Bottom of the lowest band, from local energies, in a hexagonal lattice with space group P3̄m1

A particle in the infinite continuum has H = −∇² + V, where

V = C₁ + 0.4 C₂
C₁ = cos z
C₂ = cos(x + z) + cos(y − z) + cos(x − y − z)

The coordinates are the phases bᵢ·r of the cell's reciprocal basis, so ∇² = ∂x² + ∂x∂y + ∂y² + 0.5∂z², with energies in units of ħ²b₁²/2m. Reciprocal vectors G = (h, j, l) have integer entries, and |G|² = h² + hj + j² + 0.5l². Bound the least energy E₀, which is measured from V's mean.

Bounds are rounded outwards (lower ones down, upper ones up). Percentages come from the printed numbers.

Term by term, V ≥ v = −(1×1 + 0.4×3) = −2.2. To improve on E₀ ≥ −2.2, write H = (∇ + ∇S)†·(∇ + ∇S) + ε, with S real and periodic. Here ε = V + ∇²S − |∇S|² is the local energy of exp(−S). The first term is nonnegative and annihilates exp(−S), so min ε ≤ E₀ ≤ max ε (Barta).

Build S from C₁ and C₂. Each symmetrized wave C below has −∇²C = tC, so its coefficient in ∇Cᵢ·∇Cⱼ is that in CᵢCⱼ times (tᵢ + tⱼ − t)/2.

wave | t | size at most
C₁ | 0.5 | 1
C₂ | 1.5 | 3
C₃ = cos x + cos y + cos(x − y) | 1 | 3
C₄ = cos 2z | 2 | 1
C₅ = cos(2x − y) + cos(x − 2y) + cos(x + y) | 3 | 3
C₆ = cos(x + 2z) + cos(y − 2z) + cos(x − y − 2z) | 3 | 3
C₇ = cos(x − 2z) + cos(y + 2z) + cos(x − y + 2z) | 3 | 3
C₈ = cos(2x + 2z) + cos(2y − 2z) + cos(2x − 2y − 2z) | 6 | 3

C₁² = 1/2 + (1/2) C₄, so |∇C₁|² = 1/4 − (1/4) C₄
C₁C₂ = (1/2) C₃ + (1/2) C₆, so ∇C₁·∇C₂ = (1/4) C₃ − (1/4) C₆
C₂² = 3/2 + C₅ + C₇ + (1/2) C₈, so |∇C₂|² = 9/4 − (3/4) C₈

For S = s₁C₁ + s₂C₂, ε has mean −0.25 s₁² − 2.25 s₂², and its terms include C₁ times 1 − 0.5 s₁ and C₂ times 0.4 − 1.5 s₂.

The coefficients 2 and 4/15 would make ∇²S cancel V. Tuned for a term-by-term estimate, S = 0.26 C₂ gives
ε = −0.1521 + C₁ + 0.01 C₂ + 0.0507 C₈.
The waves add up to at most 1.1821 in size, so E₀ ≥ −1.335.

Tuned for the true minimum, S = 0.52 C₁ + 0.23 C₂ gives
ε = −0.186625 + 0.74 C₁ + 0.055 C₂ − 0.0598 C₃ + 0.0676 C₄ + 0.0598 C₆ + 0.039675 C₈.
At (0, π/2, π), ε ≈ −0.954, and subdivision proves −1.014 ≤ ε ≤ 0.91 everywhere.

Since min ε is concave in S, it can be maximized numerically, and then proved by subdivision. The listed waves join S in order of their terms' sizes in the last ε above. The shortfall is measured from the upper end of −0.72978 ≤ E₀ ≤ −0.72977, which Ritz's method and a Schur complement give in 770 fully symmetric functions (the ground state is positive, so it has that symmetry).

waves in S | rounded coefficients of C₁, C₂ | E₀ ≥ | relative shortfall | time
C₁ and C₂ | 0.52, 0.23 | −1.014 | 39% | 62 ms
+ C₃, C₆ | 0.99, 0.19 | −0.867 | 19% | 0.3 s
+ C₄, C₅, C₇, C₈ | 1.0, 0.20 | −0.799 | 9.5% | 1.4 s
+ 8 more from the previous row's ε | 1.2, 0.20 | −0.748 | 2.5% | 0.7 s
+ 16 more from the previous row's ε | 1.4, 0.21 | −0.7340 | 0.58% | 1.5 s

Add one wave to C₁ and C₂ and optimize again. C₃ with a rounded coefficient of −0.12 gives E₀ ≥ −0.900 (removing 40% of the shortfall), C₄ with 0.058 gives −0.999 (5.3%), C₅ with −0.011 gives −1.000 (4.9%), C₆ with 0.031 gives −0.941 (26%), C₇ with 0.021 gives −0.991 (8.1%) and C₈ with 0.0068 gives −0.937 (27%).

Second-order perturbation theory gives −1²×(1/2)/0.5 − 0.4²×(3/2)/1.5 ≈ −1.160, which is provably too low, by about 59% of |E₀|.